Casimir bounds for spins 1/2 and 1 on a three-armed dendrimer

Sites 1, 5…10 have spin s = 1; sites 2, 3, 4 have spin s = 1/2. H = Σ J Sᵢ·Sⱼ over 9 bonds:
J = 1 on 1–2, 1–3, 1–4, 2–5, 2–6, 3–7, 3–8, 4–9, 4–10
Bound E₀, the lowest of its 17,496 energies, by splitting H into solvable pieces.

Bounds are rounded outwards (lower ones down, upper ones up). Gaps, the slack and its shares come from the printed numbers.

If H is a sum of pieces, E₀ is at least the sum of their lowest eigenvalues. S(A) sums the spins on the sites A, so S(A)² = Σ s(s+1) + 2Σ Sᵢ·Sⱼ. Two such spins of sizes a and b, coupled to c (written a ⊗ b → c), have S(A)·S(B) = [c(c+1) − a(a+1) − b(b+1)]/2. Images are under the 48 symmetries generated by (9 10), (7 8), (3 4)(7 9)(8 10), (5 6) and (2 3)(5 7)(6 8).

Minimizing each bond, E₀ ≥ −9×(1/2)×(1 + 1) = −9. That would need S₂·S(1,5,6) = −3×1 = −3, below its minimum −2.

A star is a site with some of its neighbours. A linear program shares the couplings among stars:
  S₂·S(1,5,6) ≥ −(1/2)×(3 + 1) = −2; likewise S₃·S(1,7,8) and S₄·S(1,9,10)
So E₀ ≥ −3×2 = −6.

Any state's mean energy bounds E₀ from above. A collinear state with 2, 3, 4 down satisfies every bond and gives −9×0.5 = −4.5. In a coupled state Sᵢ acts as gᵢS(A) (projection theorem), with g = 1 at first. Joining A to B adds the energy K times the product S(A)·S(B), where K = Σ J gᵢgⱼ over the bonds between them:
  Align S(1,9,10) to 3: g = 1/3.
  Align S(5,6) to 2: g = 1/2.
  Align S(7,8) to 2: g = 1/2.
  S(1,9,10) with S₄, 3 ⊗ 1/2 → 5/2: product (8.75 − 12 − 0.75)/2 = −2, K = 3×1×(1/3) = 1, energy −2; g scales by (12 − 2)/8.75 = 8/7 and −1/7.
  S₃ with S(7,8), 1/2 ⊗ 2 → 3/2: product (3.75 − 0.75 − 6)/2 = −1.5, K = 2×1×(1/2) = 1, energy −1.5; g scales by (0.75 − 1.5)/3.75 = −1/5 and 6/5.
  S(1,4,9,10) with S(5,6), 5/2 ⊗ 2 → 9/2: product (24.75 − 8.75 − 6)/2 = 5, K = 0, energy 0; g scales by (8.75 + 5)/24.75 = 5/9 and 4/9.
  S(1,4,5,6,9,10) with S₂, 9/2 ⊗ 1/2 → 4: product (20 − 24.75 − 0.75)/2 = −2.75, K = 1×(40/189) + 2×1×(2/9) = 124/189, energy −341/189; g scales by (24.75 − 2.75)/20 = 11/10 and −1/10.
  S(1,2,4,5,6,9,10) with S(3,7,8), 4 ⊗ 3/2 → 11/2: product (35.75 − 20 − 3.75)/2 = 6, K = 1×(−1/5)×(44/189) = −44/945, energy −88/315.
So E₀ ≤ −2 − 1.5 − 341/189 − 88/315 < −5.5835, with S = 11/2.

method | certified E₀ | relative gap to −5.9207
9 bonds | ≥ −9.0000 | 52%
+ 16 stars | ≥ −6.0000 | 1.3%
+ mixtures of S(A)², S(B)², S(A)·S(B) (0.1 s) | ≥ −6.0000 | 1.3%
SDP, ⟨O†O⟩ ≥ 0 for O linear in the spins (7 moments, <0.1 s) | ≥ −11.0228 | 86%
SDP, O quadratic (71 moments, 0.1 s) | ≥ −5.9381 | 0.29%
collinear | ≤ −4.5000 | 24%
coupled | ≤ −5.5835 | 5.7%
diagonalization (blocks ≤ 708, 0.4 s) | −5.9208 to −5.9207 | 0

Uncertified ⟨Sᵢ·Sⱼ⟩, averaged over images, in the ground state (coupled state in brackets): −0.601 (−0.509) on 1–2, −0.686 (−0.676) on 2–5. The last split's slack, −5.9207 + 6 = 0.0793, divides among its pieces by how far their means in that state (from unrounded correlations) exceed their minima:
piece | mean | minimum | share with images
S₂·S(1,5,6) | −1.9736 | −2 | 100%

Diagonalization finds S = 11/2 for the ground state. It puts other total spins, led by 9/2, above −5.7458, so at least 0.1749 higher.